Raising a lower bound for paired electrons, a few operators at a time: one N=O bond and one lone pair of the cation N=[OH+]

The cation H₂NO⁺ (SMILES N=[OH+]). Bond lengths in Å: N–O 1.20. We keep 6 electrons in 5 localized RHF/6-31G* orbitals, and freeze the other 10. Filled in the mean field: 1 = σ(N–O), 2 = sp(O), 3 = π(N–O). Empty: 4 = π*(N–O), 5 = σ*(N–O).

We keep only the states in which every orbital is empty or holds a pair (seniority zero), so that each orbital is a pseudospin. Let b_p remove the pair from orbital p, and n_p = b_p†b_p. Operators on different orbitals commute, b_p b_p = 0 and b_p b_p† = 1 − n_p. Then H = Σ ε_p n_p + Σ_(p<q) [V_pq n_p n_q + K_pq (b_p†b_q + b_q†b_p)], where ε is the energy of a pair, V the repulsion of two pairs and K the exchange integral. It is defined by these rounded values, in millihartree, and any others are zero.
ε1 = −9153, ε2 = −8050, ε3 = −7548, ε4 = −5855, ε5 = −6017
V12 = 2396, V13 = 2529, V14 = 2391, V15 = 2835, V23 = 2416, V24 = 1815, V25 = 2271, V34 = 1853, V35 = 2404, V45 = 2405
K12 = 33, K13 = 70, K14 = 24, K15 = 199, K23 = 60, K24 = 30, K25 = 41, K34 = 154, K35 = 32, K45 = 41

E₀ is the lowest energy of this H for 3 pairs. Leaving out states can only raise the energy, so a lower bound for this H is not one for the whole active space. ⟨H⟩ is linear in the moments, the expectation values of normal-ordered products. As H is real, we can take the state to be real, so that a product and its adjoint have the same moment. Minimizing ⟨H⟩ over all values of the moments that meet a chosen set of necessary conditions is a semidefinite program, and gives a lower bound (the moment or sum-of-squares hierarchy, or bootstrap).

The conditions that we impose are:
- Products of occupations have the moments of some probability distribution over determinants with 3 pairs. Any other moment has the box bounds ±0.5.
- The square O†O has ⟨O†O⟩ ≥ 0 for every real combination O of the operators in a chosen basis, so that their moment matrix ⟨A†B⟩ is positive semidefinite. The basis can hold products of b, b† and n on up to two orbitals. The matrix has a block for each change in the number of pairs: b (with nb), b† (with nb†), b†b (with 1, n and nn), bb and b†b†. A moment enters the program when it first appears in H or in a condition, so a larger basis can bring new unknowns. So we test a candidate on the known part of its matrix, leaving out the operators whose products with it are new moments.

This H is small enough to diagonalize, so we do that first. To make a trial state, we take the main kets of the exact lowest state, and optimize and round their amplitudes. This trial state, which we don't normalize, gives an upper bound. Its kets list the orbitals that hold a pair.
ψ = 100|1 2 3⟩ − 16|1 2 4⟩ − 7|2 3 5⟩ − 2|1 3 5⟩ + |2 4 5⟩
Its energy is U ≈ −17448.404, and its correlation energy, counted from its first ket, is 38. The orbitals hold 1.99, 2.00, 1.95, 0.05 and 0.01 electrons. By the gap we mean U minus the lower bound, and by a gain or loss a rise or fall of the lower bound. We also use E₀ to judge our progress and decide when to stop.

We start with these operators in the basis:
Block b: b1, b2, b3, b4, b5
The bound is then −17604.8.

At each step we look for single operators or small groups that would rule out the current minimizer, and shortlist them, mainly by cheap estimates that use ψ. We try each candidate by solving again, and keep the one that raises the bound most per operator. Those that we show or work through are picked afterwards: the winner, and a sample that favours large gains and violations. Choices are made before rounding, and ties or very near ties are broken arbitrarily. Gains, losses and computed bounds follow from the rounded gaps, so a very small gain or loss shows as zero. Moments, matrix entries, weights and other diagnostics are each rounded from unrounded values, so they can disagree in the last digits, or show as zero when small. Numbers are computed in floating point unless they are called proved. Proved bounds are rounded outwards, and the windows between them come from the printed numbers, as do percentages. By the minimizer we mean the optimal moments, taken near their analytic centre if they aren't unique.

The dual solution is a certificate: it writes ⟨H⟩ as the bound plus nonnegative terms, such as weighted squares. A term's slack is its value in ψ, so the slacks add up to the gap and show where the bound, or ψ, falls short. In a tight certificate, an operator's square can therefore have a large weight only if the operator nearly annihilates ψ. A certificate's split into squares isn't unique, so squares that we quote in different places can come from different splits. In tables, O combines the new operators, and perhaps some already in the basis, so that its square has a negative average at the minimizer.

Step 1. The gap is 156.4. We try 24 candidates, and show 8.
The off-diagonal moments that lower the minimizer's energy most, relative to ψ, are ⟨b1†b3⟩ = −0.5 (0.00 in ψ; coefficient 140 in ⟨H⟩, counting every term with this moment), ⟨b2†b3⟩ = −0.5 (0.00 in ψ; coefficient 120 in ⟨H⟩) and ⟨b1†b2⟩ = −0.49 (0.00 in ψ; coefficient 66 in ⟨H⟩).
add | O | ⟨O†O⟩ | in ψ | gain
n1, b1†b3, n1n3 | b1†b3 + 0.7 n1 − 0.5 n1n3 | −0.65 | 0.056 | 62.4
n1b3 | b3 − 0.9 n1b3 + 0.4 b1 | −0.23 | 0.17 | 60.1
n2b3 | b3 − 0.9 n2b3 + 0.4 b2 | −0.23 | 0.17 | 50.9
b1†, b2†, b3† | b1† + b2† + b3† | −2.9 | 0.03 | 144.6
b1†, b3† | b1† + b3† | −1.0 | 0.03 | 62.4
b2†, b3† | b2† + b3† | −1.0 | 0.03 | 53.8
b2†, n2b3† | b2† + n2b3† | −1.0 | 0.03 | 53.8
n1b3†, n3b1† | n1b3† + n3b1† | −1.0 | 0.03 | 62.4
We keep n1b3. To see why n1b3 and b3 go together, note that n1b3|1 2 3⟩ = b3|1 2 3⟩. So this ket of ψ is annihilated by n1b3 − b3. Its square averages to 0.005 in ψ, against 1.0 for n1b3 alone. The new certificate has n1b3 in the square of b3 − 0.98 n1b3 + 0.06 b1 + 0.04 b2, with weight 1090.

Step 2. The gap is 96.3. We try 23 candidates, and show 8.
(a) The minimizer has ⟨b1†b2⟩ = −0.5 (0.00 in ψ; coefficient 66 in ⟨H⟩), ⟨n1⟩ = 1.00, ⟨n2⟩ = 1 and ⟨n1n2⟩ = 1.00. For O = n1b2† + n2b1†,
⟨O†O⟩ = [⟨n1⟩ − ⟨n1n2⟩] + [⟨n2⟩ − ⟨n1n2⟩] + 2⟨b1†b2⟩ = 0.00 + 0.00 − 1.00 = −1.00, against 0.01 in ψ.
Adding n1b2† and n2b1† would constrain ⟨b1†b2⟩, whose box-bound term has slack 25. They gain 26.4.
(b) For O = b2† + n2b1†,
⟨O†O⟩ = [1 − ⟨n2⟩] + [⟨n2⟩ − ⟨n1n2⟩] + 2⟨b1†b2⟩ = 0.00 + 0.00 − 1.00 = −1.00, against 0.01 in ψ.
Adding b2† and n2b1† would constrain ⟨b1†b2⟩, whose box-bound term has slack 25. They gain 26.4.
(c) The minimizer has ⟨b2†b3⟩ = −0.5 (0.00 in ψ; coefficient 120 in ⟨H⟩), ⟨n3⟩ = 0.97 and ⟨n2n3⟩ = 0.97. For O = b3 − 0.9 n2b3 + 0.4 b2,
⟨O†O⟩ = ⟨n3⟩ + 0.81⟨n2n3⟩ + 0.16⟨n2⟩ − 1.8⟨n2n3⟩ + 0.8⟨b2†b3⟩ = 0.97 + 0.79 + 0.16 − 1.75 − 0.40 = −0.23, against 0.17 in ψ.
Adding n2b3 would bring in the new moments ⟨n2b1†b3⟩, ⟨n2b3†b4⟩ and ⟨n2b3†b5⟩. It gains 49.4.
Gains from other candidates: b2†b1 and b3†b1 → 53.7; n1b2 → 23.2; n2b1 → 25.6; b1† and n1b2† → 26.4; n1b2† and n1b3† → 53.7.
We keep n2b3. Note that n2b3|1 2 3⟩ = b3|1 2 3⟩. So this ket of ψ is annihilated by n2b3 − b3. Its square averages to less than 0.001 in ψ, against 1.0 for n2b3 alone. The new certificate has n2b3 in the square of n2b3 − 0.65 b3 − 0.35 n1b3 − 0.08 b2, with weight 654.

Step 3. The gap is 46.9. We try 23 candidates.
Terms with most slack, taking at most one from each block: 53(0.5 + ⟨b1†b2⟩) has 27; the square of b3 − 0.87 n1b3 + 0.67 b5 + 0.25 b4 + … with weight 889 has 12.
Off the diagonal, the energy is lowered most by ⟨b1†b2⟩ = −0.5 (0.00 in ψ; coefficient 66 in ⟨H⟩), ⟨b1†b5⟩ = −0.103 (−0.069 in ψ; coefficient 398 in ⟨H⟩) and ⟨b2†b3⟩ = −0.08 (0.00 in ψ; coefficient 120 in ⟨H⟩).
As a check, we then solve for each operator not yet in block b, with these gains: n1b2 → 25.9; n1b4 → 0.3; n1b5 → 2.3; n2b1 → 25.7; n2b4 → 0.5; n2b5 → 0.5; n3b1 → 3.7; n3b2 → 4.5; n3b4 → 0.9; n3b5 → 0.0; n4b1 → 0.0; n4b2 → 0.0; n4b3 → 0.1; n4b5 → 0.0; n5b1 → 0.0; n5b2 → 0.0; n5b3 → 0.0; n5b4 → 0.0.
The best of these is also the best of our candidates. We keep n1b2. Note that n1b2|1 2 3⟩ = b2|1 2 3⟩. So this ket of ψ is annihilated by n1b2 − b2. Its square averages to 0.005 in ψ, against 1.0 for n1b2 alone. The new certificate has n1b2 in the square of n2b3 − 0.98 n1b2 − 0.97 n1b3 + 0.89 b2 + …, with weight 327.

Step 4. The gap is 20.96. We try 25 candidates.
Terms with most slack: the square of b3 − 0.91 n1b3 + 0.74 b5 + 0.4 b2 + … with weight 738 has 12.
Off the diagonal, the energy is lowered most by ⟨b1†b5⟩ = −0.11 (−0.07 in ψ; coefficient 398 in ⟨H⟩), ⟨b2†b3⟩ = −0.08 (0.00 in ψ; coefficient 120 in ⟨H⟩) and ⟨b1†b3⟩ = −0.06 (0.00 in ψ; coefficient 140 in ⟨H⟩).
As a check, we then solve for each operator not yet in block b, with these gains: n1b4 → 0.37; n1b5 → 2.56; n2b1 → 0.98; n2b4 → 0.55; n2b5 → 0.49; n3b1 → 3.55; n3b2 → 4.20; n3b4 → 1.01; n3b5 → 0.00; n4b1 → 0.00; n4b2 → 0.00; n4b3 → 0.29; n4b5 → 0.00; n5b1 → 0.26; n5b2 → 0.00; n5b3 → 0.00; n5b4 → 0.00.
The best of these is also the best of our candidates. We keep n3b2.

If a square averages to −v at the minimizer, forcing it up to zero should raise the bound by about kv²/2, where k is its stiffness. A new operator often gains more than that, since it allows other squares too. One extra solve gives the stiffness of every square: 1/k = gᵀ(∇²Φ)⁻¹g, where g is the gradient of that average with respect to the independent moments, and Φ = −μ Σ log det is the interior-point solver's barrier, summed over the blocks and scalar inequalities, at the central path's point with μ = gap/200. These estimates can be a poor guide, so we leave them out at steps where box bounds account for much of the gap, and out of a step's table, or its set of worked examples, if that has an estimate far above the gap.

Step 5. The gap is 16.76. We try 22 candidates, and show 9.
(a) The minimizer has ⟨n1n4⟩ = 0.0206 (0.025 in ψ), ⟨n4⟩ = 0.025, ⟨n1n3⟩ = 0.96 and ⟨n1b3†b4⟩ = −0.151. For O = n1b4 + 0.5 b4 + 0.24 n1b3,
⟨O†O⟩ = ⟨n1n4⟩ + 0.25⟨n4⟩ + 0.0576⟨n1n3⟩ + ⟨n1n4⟩ + 0.72⟨n1b3†b4⟩ = 0.0206 + 0.0063 + 0.0553 + 0.0206 − 0.1087 = −0.0059, against 0.00005 in ψ.
Adding n1b4 would bring in the new moments ⟨n1b4†b5⟩, ⟨n1n3b2†b4⟩ and ⟨n1n2b3†b4⟩, and give the enlarged matrix the lowest eigenvalue −0.0064, whose eigenvector's square has stiffness 33000, which suggests a gain of 0.68. It gains 0.40.
(b) The minimizer has ⟨b1†b3⟩ = −0.061 (0.00 in ψ; coefficient 140 in ⟨H⟩), ⟨n1⟩ = 1.00, ⟨n3⟩ = 0.97 and ⟨n1n3⟩ = 0.963. For O = b3 − n1b3 + 0.8 b1 − 0.8 n3b1,
⟨O†O⟩ = ⟨n3⟩ + 1.64⟨n1n3⟩ + 0.64⟨n1⟩ − 3.28⟨n1n3⟩ + 1.6⟨b1†b3⟩ = 0.970 + 1.579 + 0.640 − 3.159 − 0.098 = −0.068, against 0.021 in ψ.
Adding n3b1 would bring in the new moments ⟨n3b1†b4⟩ and ⟨n3b1†b5⟩, and give eigenvalue −0.026 and stiffness 4000, so we expect 1.4. It gains 3.66.
Gains from other candidates: the constant, b1†b5 and b2†b1 → 4.33; n1 and b1†b5 → 2.49; n1b5 → 2.49; b1†, b3† and b5† → 9.56; b1†, b3† and n1b2† → 4.95; b1†, n1b2† and n1b3† → 4.95; b5† and n5b1† → 2.49.
We keep n3b1.

Step 6. The gap is 13.10. We try 24 candidates, and show 10.
Terms with most slack: the square of b5 + 0.76 b2 − 0.74 n1b2 + 0.3 b4 + … with weight 710 has 7.3.
(a) The minimizer has ⟨n1n5⟩ = 0.0141 (0.000 in ψ), ⟨b1†b5⟩ = −0.115 (−0.07 in ψ; coefficient 398 in ⟨H⟩), ⟨n1⟩ = 1.00 and ⟨n5⟩ = 0.014. For O = b5 − 0.6 n1b5 + 0.1 b1,
⟨O†O⟩ = ⟨n5⟩ + 0.36⟨n1n5⟩ + 0.01⟨n1⟩ − 1.2⟨n1n5⟩ + 0.2⟨b1†b5⟩ = 0.0140 + 0.0051 + 0.0100 − 0.0169 − 0.0230 = −0.0108, against 0.0010 in ψ.
Adding n1b5 would bring in the new moments ⟨n1b4†b5⟩, ⟨n1n3b2†b5⟩ and ⟨n1n2b3†b5⟩, and give eigenvalue −0.0082 and stiffness 150000, so we expect 5.0. It gains 4.99.
(b) The minimizer has ⟨n3b1†b5⟩ = −0.111 (−0.07 in ψ; coefficient 0 in ⟨H⟩), ⟨n3n5⟩ = 0 (0.005 in ψ) and ⟨n1n3⟩ = 0.96. For O = b3b5 + 0.1 b1b3,
⟨O†O⟩ = ⟨n3n5⟩ + 0.01⟨n1n3⟩ + 0.2⟨n3b1†b5⟩ = 0.0000 + 0.0096 − 0.0222 = −0.0126, against 0.0013 in ψ.
Adding b1b3 and b3b5 would give eigenvalue −0.013 and stiffness 61000, so we expect 5.2. They gain 4.24.
(c) The minimizer has ⟨n1n5⟩ = 0.014 (0.000 in ψ) and ⟨b1†b5⟩ = −0.12 (−0.07 in ψ; coefficient 398 in ⟨H⟩). For A = b1†b5 and B = n1,
⟨A†A⟩ = ⟨n5⟩ − ⟨n1n5⟩ = 0
⟨A†B⟩ = ⟨b1†b5⟩ = −0.115, ⟨B†B⟩ = ⟨n1⟩ = 1.00
So O = A + 0.1B has ⟨O†O⟩ = −0.013, against 0.0009 in ψ.
Adding n1 and b1†b5 would give eigenvalue −0.013 and stiffness 59000, so we expect 5.0. They gain 4.98.
Gains from other candidates: b1†b5 and n3 → 4.78; n2b1 → 1.27; n2b5 → 1.30; n3b5 → 4.49; b2† and n3b1† → 1.21; b5† and n5b1† → 4.99; n5b1† and n3b5† → 4.81.
We keep n1b5. Note that n1b5|1 3 5⟩ = n1b2|1 2 3⟩. These kets have amplitudes −2 and 100 in ψ, so they cancel in n1b5 + 0.02 n1b2. Its square averages to 0.000010 in ψ, against 0.00039 for n1b5 alone. The new certificate has n1b5 in the square of n1b5 − 0.59 b5 − 0.05 b1 + 0.019 n1b2 + …, with weight 4099.

Step 7. The gap is 8.11. We try 24 candidates, and show 10.
Terms with most slack: the square of b2 − 0.99 n1b2 + 0.73 b5 − 0.67 n1b5 + … with weight 301 has 5.0.
Off the diagonal, the energy is lowered most by ⟨b1†b2⟩ = −0.08 (0.00 in ψ; coefficient 66 in ⟨H⟩), ⟨b1†b5⟩ = −0.080 (−0.069 in ψ; coefficient 398 in ⟨H⟩), ⟨b1†b3⟩ = −0.013 (0.000 in ψ; coefficient 140 in ⟨H⟩) and ⟨b2†b4⟩ = −0.029 (0.000 in ψ; coefficient 60 in ⟨H⟩).
add | lowest eigenvector of the enlarged matrix | eigenvalue −v | eigenvector's square in ψ | k | kv²/2 | gain
b1†b3, b2†b3 | 0.7 b2†b3 + 0.7 b1†b3 | −0.076 | 0.0038 | 6600 | 19 | 4.13
b2†b1, n3, n1n3 | 0.7 b2†b1 + 0.5 n3 − 0.5 n1n3 | −0.055 | 0.0031 | 12000 | 18 | 4.13
n2b1 | 0.6 n2b1 + 0.5 n1b2 − 0.4 b1 − 0.3 b2 + … | −0.049 | 0.0072 | 13000 | 16 | 4.29
b1†, n1b2† | 0.7 n1b2† + 0.7 b1† | −0.076 | 0.0039 | 6700 | 19 | 4.29
b2†, n2b1† | 0.7 b2† + 0.7 n2b1† | −0.076 | 0.0039 | 6700 | 19 | 4.29
n1b2†, n2b1† | 0.7 n1b2† + 0.7 n2b1† | −0.076 | 0.0039 | 6800 | 20 | 4.29
n1b2†, n3b1† | 0.7 n1b2† + 0.7 n3b1† | −0.076 | 0.0038 | 6600 | 19 | 4.13
n1b2†, n3b1†, n3b2† | 0.7 n3b1† + 0.5 n1b2† + 0.5 n3b2† | −0.11 | 0.005 | 3200 | 19 | 4.13
n2b1†, n3b2† | 0.7 n3b2† + 0.7 n2b1† | −0.076 | 0.0039 | 6600 | 19 | 4.13
n3b1†, n3b2† | 0.7 n3b2† + 0.7 n3b1† | −0.076 | 0.0038 | 6600 | 19 | 4.13
We keep n2b1. Note that n2b1|1 2 3⟩ = b1|1 2 3⟩. So this ket of ψ is annihilated by n2b1 − b1. Its square averages to less than 0.001 in ψ, against 1.0 for n2b1 alone. The new certificate has n2b1 in the square of n2b1 − 0.74 b1 − 0.59 n1b3 + 0.31 b3 + …, with weight 129.

Step 8. The gap is 3.82. We try 24 candidates, and show 9.
Off the diagonal, the energy is lowered most by ⟨b2†b4⟩ = −0.030 (0.000 in ψ; coefficient 60 in ⟨H⟩), ⟨b1†b3⟩ = −0.012 (0.000 in ψ; coefficient 140 in ⟨H⟩), ⟨b1†b4⟩ = −0.020 (0.000 in ψ; coefficient 48 in ⟨H⟩) and ⟨b3†b5⟩ = −0.014 (0.000 in ψ; coefficient 64 in ⟨H⟩).
add | eigenvector | −v | in ψ | k | kv²/2 | gain
b1†b2, b3†b2, b4†b2 | 0.7 b3†b2 + 0.7 b1†b2 + 0.1 b4†b2 | −0.012 | 0.0024 | 48000 | 3.5 | 1.44
n5b3 | 0.7 b5 + 0.5 n1b3 + 0.4 n5b3 − 0.3 b3 + … | −0.00042 | 0.00027 | 3000000 | 0.26 | 0.35
b1†, b3†, n2b4† | 0.7 b3† + 0.7 b1† + 0.1 n2b4† | −0.012 | 0.0024 | 50000 | 3.6 | 1.45
b1†, n2b3†, n2b4† | 0.7 n2b3† + 0.7 b1† + 0.1 n2b4† | −0.012 | 0.0024 | 48000 | 3.5 | 1.44
b1†, n2b3†, n3b4† | 0.7 n2b3† + 0.7 b1† + 0.1 n3b4† | −0.012 | 0.0024 | 47000 | 3.4 | 1.43
b3†, n3b1†, n3b4† | 0.7 b3† + 0.7 n3b1† + 0.1 n3b4† | −0.012 | 0.0024 | 49000 | 3.5 | 1.44
b4†, n3b1†, n2b3† | 0.7 n2b3† + 0.7 n3b1† + 0.1 b4† | −0.012 | 0.0024 | 48000 | 3.5 | 1.43
n3b1†, n2b3†, n3b4† | 0.7 n2b3† + 0.7 n3b1† + 0.1 n3b4† | −0.012 | 0.0024 | 47000 | 3.4 | 1.43
b1†b3†, b1†b4†, b1†b5† | 0.7 b1†b5† − 0.6 b1†b3† − 0.2 b1†b4† | −0.0011 | 0.00009 | 730000 | 0.44 | 0.62
We keep b1†, b3† and n2b4†.

Step 9. The gap is 2.373. We try 28 candidates.
Slack in each block or other part of the certificate, leaving out any that rounds to zero: determinants 0.05, b 2.11, b† 0.21.
Off the diagonal, the energy is lowered most by ⟨b2†b4⟩ = −0.033 (0.000 in ψ; coefficient 60 in ⟨H⟩), ⟨b3†b5⟩ = −0.015 (0.000 in ψ; coefficient 64 in ⟨H⟩) and ⟨b1†b4⟩ = −0.012 (0.000 in ψ; coefficient 48 in ⟨H⟩).
As a check, we then solve for each operator not yet in block b, with these gains: n1b4 → 0.030; n2b4 → 0.156; n2b5 → 0.100; n3b4 → 0.195; n3b5 → 0.113; n4b1 → 0.000; n4b2 → 0.006; n4b3 → 0.005; n4b5 → 0.000; n5b1 → 0.005; n5b2 → 0.000; n5b3 → 0.000; n5b4 → 0.000.
And for each not yet in block b†: b2† → 0.887; b4† → 0.007; b5† → 0.087; n1b2† → 0.807; n2b1† → 0.000; n1b3† → 0.000; n3b1† → 0.000; n1b4† → 0.000; n4b1† → 0.016; n1b5† → 0.087; n5b1† → 0.000; n2b3† → 0.000; n3b2† → 0.796; n4b2† → 0.156; n2b5† → 0.089; n5b2† → 0.000; n3b4† → 0.000; n4b3† → 0.000; n3b5† → 0.004; n5b3† → 0.000; n4b5† → 0.000; n5b4† → 0.000.
The best of these is also the best of our candidates. We keep b2†.

Step 10. The gap is 1.486. We try 29 candidates, and show 14.
(a) The minimizer has ⟨b1†b2⟩ = 0.0001 (0.0014 in ψ; coefficient 66 in ⟨H⟩), ⟨b2†b5⟩ = −0.026 (−0.019 in ψ; coefficient 82 in ⟨H⟩), ⟨n1⟩ = 0.9952, ⟨n2⟩ = 0.9998, ⟨n5⟩ = 0.01 and ⟨b1†b5⟩ = −0.069. For O = b2† + 0.9 b1† + 0.1 b5†,
⟨O†O⟩ = [1 − ⟨n2⟩] + 0.81[1 − ⟨n1⟩] + 0.01[1 − ⟨n5⟩] + 1.8⟨b1†b2⟩ + 0.2⟨b2†b5⟩ + 0.18⟨b1†b5⟩ = 0.0002 + 0.0039 + 0.0099 + 0.0002 − 0.0052 − 0.0124 = −0.0034, against 0.00033 in ψ.
Adding b5† would bring in the new moment ⟨n2b4†b5⟩, and give eigenvalue −0.0019 and stiffness 150000, so we expect 0.27. It gains 0.314.
(b) The minimizer has ⟨n3b1†b2⟩ = −0.0017 (0.0014 in ψ; coefficient 0 in ⟨H⟩). For A = b2† and B = n3b1†,
⟨A†A⟩ = 1 − ⟨n2⟩ = 0.00015
⟨A†B⟩ = ⟨n3b1†b2⟩ = −0.0017, ⟨B†B⟩ = ⟨n3⟩ − ⟨n1n3⟩ = 0.0048
So O = A + 0.3B has ⟨O†O⟩ = −0.00044, against 0.0016 in ψ.
Adding n3b1† would bring in the new moment ⟨n2n3b1†b4⟩, and give eigenvalue −0.0014 and stiffness 7000, so we expect 0.007. It gains 0.001.
(c) The minimizer has ⟨n3b1†b2⟩ = −0.0017 (0.0014 in ψ; coefficient 0 in ⟨H⟩), ⟨n3⟩ = 0.9755, ⟨n1n3⟩ = 0.9707, ⟨n2n3⟩ = 0.9753, ⟨n3n5⟩ = 0.00, ⟨n3b1†b5⟩ = −0.067 and ⟨n3b2†b5⟩ = −0.025. For O = n3b2† + 0.9 n3b1† + 0.1 n3b5†,
⟨O†O⟩ = [⟨n3⟩ − ⟨n2n3⟩] + 0.81[⟨n3⟩ − ⟨n1n3⟩] + 0.01[⟨n3⟩ − ⟨n3n5⟩] + 1.8⟨n3b1†b2⟩ + 0.2⟨n3b2†b5⟩ + 0.18⟨n3b1†b5⟩ = 0.0002 + 0.0039 + 0.0098 − 0.0031 − 0.0050 − 0.0121 = −0.0063, against 0.00028 in ψ.
Adding n3b1†, n3b2† and n3b5† would bring in the new moments ⟨n2n3b1†b4⟩ and ⟨n2n3b4†b5⟩, and give eigenvalue −0.0064 and stiffness 1700, so we expect 0.035. They gain 0.305, and separately they gain 0.001, 0.006 and 0.287.
Gains from other candidates: n2 and b2†b5 → 0.175; n2b5 → 0.176; n4b2 → 0.012; b4†, b5† and n1b2† → 0.840; b4†, b5† and n2b1† → 0.834; b4†, n1b2† and n1b5† → 0.826; n4b1† → 0.018; n1b5† → 0.309; n2b5† → 0.307; n3b4† → 0.012; b1b3, b2b3 and b3b5 → 0.093.
We keep b5†. The new certificate has b5† in the square of b1† + 0.15 b2† + 0.07 b5† + …, with weight 1210, and its cross terms with b5† supply 173 of the coefficient 398 of ⟨b1†b5⟩ in ⟨H⟩.

Step 11. The gap is 1.172. We try 29 candidates, and show 9.
Terms with most slack: the square of n1b5 − 0.62 b4 − 0.12 b3 + 0.03 n2b3 + … with weight 841 has 0.51; the square of b2† + 0.55 b3† + 0.15 b1† + 0.1 n2b4† + … with weight 408 has 0.21.
Off the diagonal, the energy is lowered most by ⟨b3†b5⟩ = −0.016 (0.000 in ψ; coefficient 64 in ⟨H⟩), ⟨b2†b4⟩ = −0.015 (0.000 in ψ; coefficient 60 in ⟨H⟩) and ⟨b1†b4⟩ = −0.016 (0.000 in ψ; coefficient 48 in ⟨H⟩).
add | eigenvector | −v | in ψ | k | kv²/2 | gain
b2†b4, b2†b5 | 0.7 b2†b4 + 0.7 b2†b5 | −0.26 | <0.001 | 25 | 0.85 | 0.500
n2b4 | 0.7 b5 − 0.7 n2b4 − 0.04 n2b3 − 0.04 b3 + … | −0.26 | 0.001 | 25 | 0.85 | 0.524
n2b4, n2b5 | 0.6 n2b5 − 0.6 n2b4 + 0.4 b5 − 0.4 b4 + … | −0.42 | 0.003 | 10 | 0.88 | 0.526
n2b5 | 0.7 n2b5 − 0.7 b4 − 0.03 b3 − 0.03 n2b3 + … | −0.26 | 0.001 | 25 | 0.85 | 0.525
b4† | 0.7 n2b4† − 0.6 b4† − 0.3 b1† − 0.2 b5† + … | −0.038 | 0.029 | 380 | 0.27 | 0.519
b4†, n2b5† | 0.5 b4† + 0.5 b5† − 0.5 n2b5† − 0.5 n2b4† + … | −0.14 | 0.005 | 82 | 0.80 | 0.520
n1b4† | 0.7 n2b4† − 0.6 n1b4† − 0.3 b1† − 0.2 b5† + … | −0.036 | 0.031 | 380 | 0.25 | 0.503
b2b4, b2b5 | 0.7 b2b5 − 0.7 b2b4 | −0.25 | 0.015 | 24 | 0.75 | 0.476
b2†b4†, b2†b5† | 0.7 b2†b4† + 0.7 b2†b5† | −0.26 | <0.001 | 25 | 0.85 | 0.500
We keep n2b5. The new certificate has n2b5 in the square of n2b5 − 0.53 b5 + 0.06 n2b1 − 0.03 b1 + …, with weight 2479.

With 13 operators added, the bound is −17449.051 and the gap is 0.647. We stop here, because little is left to gain in this way.

Gains from completing one block: b†b → 0.049; b → 0.048; b† → 0.049; bb → 0.000; b†b† → 0.048.
Putting every allowed operator into the basis would leave a gap of 0.598.

To see which of the first 10 choices still matter, we take each out of the final basis in turn:
operators | gain when added | loss if removed now
n1b3 | 60.1 | 0.000
n2b3 | 49.4 | 1.046
n1b2 | 25.9 | 0.000
n3b2 | 4.20 | 0.000
n3b1 | 3.66 | 0.000
n1b5 | 4.99 | 0.514
n2b1 | 4.29 | 0.509
b1†, b3†, n2b4† | 1.45 | 3.10
b2† | 0.887 | 1.114
b5† | 0.314 | 0.663

For a proof in whole numbers, we take the conditions that we chose, and leave out operators or split blocks wherever that loses little. We then search for whole numbers near their sum-of-squares certificate for 10⟨H⟩, by lattice reduction and simulated annealing. Each Gram matrix Z below is given by its lower triangle. It is positive semidefinite, since in Gaussian elimination every pivot is positive, and so Σ Z_AB ⟨A†B⟩ ≥ 0.

n2b5: 32419
b5: −16785 18346
b4: −16 410 8339
n1b5: 0 −1772 0 1880
b3: −287 252 1540 0 394
n2b1: 1869 −1090 −164 −62 −18 217
b1: −779 1185 240 −57 25 −164 193
n2b3: 470 −183 −237 0 −155 0 18 122
b2: −289 267 123 0 24 −22 21 −5 6
Pivots: 32419, 9656, 8322, 1554, 107, 92, 0.03, 0.05, 0.02

b1†: 11804
b2†: 309 7575
b3†: 675 576 1447
b5†: 805 143 68 57
n2b4†: 164 177 237 16 40
Pivots: 11804, 7567, 1367, 0.01, 0.006

Subtract the averages of all these from 10⟨H⟩. For example, these coefficients of 10⟨H⟩ split as follows:
⟨b1†b2⟩: 660 = 42 (b) + 618 (b†)
⟨b1†b3⟩: 1400 = 50 (b) + 1350 (b†)
⟨b1†b4⟩: 480 = 480 (b)
⟨b1†b5⟩: 3980 = 2370 (b) + 1610 (b†)
⟨b2†b3⟩: 1200 = 48 (b) + 1152 (b†)
⟨b2†b4⟩: 600 = 246 (b) + 354 (b†)
⟨b2†b5⟩: 820 = 534 (b) + 286 (b†)
⟨b3†b4⟩: 3080 = 3080 (b)
The part of the remainder that has only occupations is −20883 − 79919⟨n1⟩ − 72971⟨n2⟩ − 74427⟨n3⟩ − 66889⟨n4⟩ − 78459⟨n5⟩ + 24071⟨n1n2⟩ + 25290⟨n1n3⟩ + 23910⟨n1n4⟩ + 30014⟨n1n5⟩ + 24348⟨n2n3⟩ + 18190⟨n2n4⟩ + 23861⟨n2n5⟩ + 18530⟨n3n4⟩ + 24040⟨n3n5⟩ + 24050⟨n4n5⟩.
Its lowest values on determinants are −174491 on n1n2n3, −174491 on n1n2n4, −174491 on n2n3n5, −174388 on n1n3n4, −174344 on n1n3n5 and −174286 on n1n2n5.
Every other moment cancels.
So E₀ ≥ −174491/10. The computed bound was −17449.051, so this shorter proof gives up 0.049.

With the trial state, we have proved −17449.100 ≤ E₀ ≤ −17448.403, a window of 0.697, or 1.8% of ψ's correlation energy. Our earlier diagonalization gave E₀ ≈ −17449.001, so the lower bound is off by 0.099 and the upper by 0.598.